Is there a gap in a qubit chain with the moves 0011 ↔ 1100, 0101 ↔ 1010 and 0110 ↔ 1001?

Each site of an infinite chain has the states |0⟩, |1⟩, and H = Σhᵢ, where hᵢ acts on 4 consecutive sites as P₁ + 2P₂ + 3P₃ + (1/2)P₄, with orthogonal projectors on
P₁: 3|0011⟩ − 2|1100⟩
P₂: 2|0101⟩ − |1010⟩
P₃: 3|0110⟩ − 2|1001⟩
P₄: the span of |0010⟩, |0111⟩
Bound Δ, the infimum of the positive spectrum over all finite defects and domain walls between zero-energy states.

All bounds are rounded outwards (lower ones down, upper ones up). The percentage width comes from the printed bounds, as does the percentage after “at least”, which is rounded down.

The moves conserve the count N(1). Up to period 3, the repeating patterns on which no term acts are 0 and 1.

Upper bounds. H maps a finite defect in such patterns only to other shapes and positions of it, and any positive level among these is at least Δ (z is the Bloch phase per step, tried at ±1). A search of hundreds of defects for low levels gave these examples:
- …000 101 000… only hops, in steps of 1. On it 10H = 25 − 8z − 8z⁻¹. At z = 1 this is 9/10.
- …000 11 000… and …000 1001 000… form a closed class, which travels in steps of 2. On it 13H = [[40−6z−6z⁻¹,−18], [−18,25]]. At z = 1 the lowest level is (53 − 3√145)/26 ≤ 0.6491.
- …000 1 000… cannot move. On it H = 1/2.
- …111 01 000… reaches more than 1000 shapes. Keeping 3, 10, 40, 200, 1000 of them, always adding the narrowest neighbour (widths up to 5, 7, 9, 11, 13), and minimizing ⟨H²⟩/⟨H⟩, which ignores zero modes, gives Δ ≤ 0.835, 0.124, 0.0620, 0.0533, 0.0528.

On 5 sites, h₁+h₂ splits the strings on which it acts into connected classes. Those with the lowest nonzero levels are:
00010 (and 4 more with this spectrum): 1/2
00011 01100 10010: [[18,−12,0], [−12,62,−36], [0,−36,37]]/26, characteristic polynomial 338x³ − 1521x² + 1318x − 243, eigenvalues 0.255, 0.823, 3.42
00101 01010 10100: [[21,−8,0], [−8,20,−8], [0,−8,4]]/10, characteristic polynomial 50x³ − 225x² + 228x − 4, eigenvalues 0.0179, 1.50, 2.98
00110 01001 11000: [[36,−18,−6], [−18,12,0], [−6,0,4]]/13, characteristic polynomial x(169x² − 676x + 264), eigenvalues 0, (26 − 2√103)/13, (26 + 2√103)/13
00111 10110 11001: [[31,0,−12], [0,54,−36], [−12,−36,32]]/26, characteristic polynomial 338x³ − 1521x² + 1477x − 108, eigenvalues 0.0795, 1.28, 3.14

On 7 sites, h₁+h₂+h₃+h₄ has these lowest classes:
0000101 0001010 0010100 0101000 1010000: [[21,−8,0,0,0], [−8,25,−8,0,0], [0,−8,25,−8,0], [0,0,−8,20,−8], [0,0,0,−8,4]]/10, eigenvalues 0.0205, 1.16, 1.83, 2.78, …
0011101 0101110 1000111 1010110 1011001 1100101 1101010 1110100: [[155,0,0,0,0,−60,0,0], [0,273,0,−104,0,0,0,0], [0,0,155,0,−60,0,0,0], [0,−104,0,530,−180,0,−104,0], [0,0,−60,−180,430,−180,0,0], [−60,0,0,0,−180,433,−104,0], [0,0,0,−104,0,−104,312,−104], [0,0,0,0,0,0,−104,52]]/130, eigenvalues 0.0377, 0.794, 1.13, 1.42, …
0101111 1010111 1101011 1110101 1111010: [[21,−8,0,0,0], [−8,25,−8,0,0], [0,−8,20,−8,0], [0,0,−8,20,−8], [0,0,0,−8,4]]/10, characteristic polynomial 2500x⁵ − 22500x⁴ + 71325x³ − 93350x² + 42204x − 200, eigenvalues 0.00479, 0.997, 1.74, 2.71, …
0110111 1001111 1101101 1110011 1111100: [[67,−36,0,0,0], [−36,55,0,−12,0], [0,0,54,−36,0], [0,−12,−36,50,−12], [0,0,0,−12,8]]/26, eigenvalues 0.0366, 0.669, 1.09, 3.34, …

Lower bounds. Let εₘ be the least nonzero level of m consecutive terms with open ends. Terms more than 3 apart commute, so their products are ≥ 0, and ‖h‖ ≤ 3. Squaring the block and adding its translates, as Knabe did, then gives Δ ≥ (mεₘ − 3² × 3)/(m − 3), which no length below makes positive. More flexibly, a semidefinite program makes Σᵢⱼhᵢhⱼ/(m − |i − j|) − γΣhᵢ/m + Y⊗1 − 1⊗Y ≥ 0 on the block, where Y acts on the excited states of m − 1 terms, within each class of strings that they connect. Over all translates Y cancels and only distant products are missing, so H² ≥ γH and Δ ≥ γ.
m | largest matrix | εₘ ≥ | in the class of | unknowns in Y | γ | seconds
4 | 11 | 0.00478 | 0101111 | 132 | fails (≈ −0.11) | 0.05
5 | 22 | 0.00486 | 01011111 | 456 | 0.0289 | 0.2
6 | 36 | 0.00487 | 010111111 | 1655 | 0.0459 | 2
7 | 66 | 0.00487 | 0101111111 | 6156 | 0.0515 | 48
8 | 118 | 0.00487 | 01011111111 | – | not run | 0.2

What mattered at m = 6. Each version of that inequality is limited by a worst block state (uncertified), whose products at distance 0, 1, … add up to about the best γ, in units of its energy. With Y = 0 it has 2, 12, 39, 21, 8, 18% of its energy on successive terms, whereas Y forces equal shares.
version | % of its energy in the leading parts of h | products by distance | γ
Y = 0 | P₂: 63, P₃: 22, P₁: 9, P₄: 6 | 2.034, −1.084, −0.562, −1.150, 0.109, 0.023 | none
no products beyond distance 3 | P₂: 43, P₄: 36, P₃: 12, P₁: 9 | 1.4916, −1.0298, −0.2947, −0.1486 | 0.0185
full | P₂: 44, P₄: 33, P₃: 12, P₁: 11 | 1.5126, −1.0407, −0.2875, −0.1546, 0.0136, 0.0025 | 0.0459

So 0.0515 ≤ Δ ≤ 0.0528, a width of 2.5% of the upper bound. The level ε₈ ≤ 0.00488, with ≈0, ≈0, <1, 1, 4, 26, 13, 56% of its energy on successive terms, lies at least 90% below Δ: the ends put it inside the bulk gap.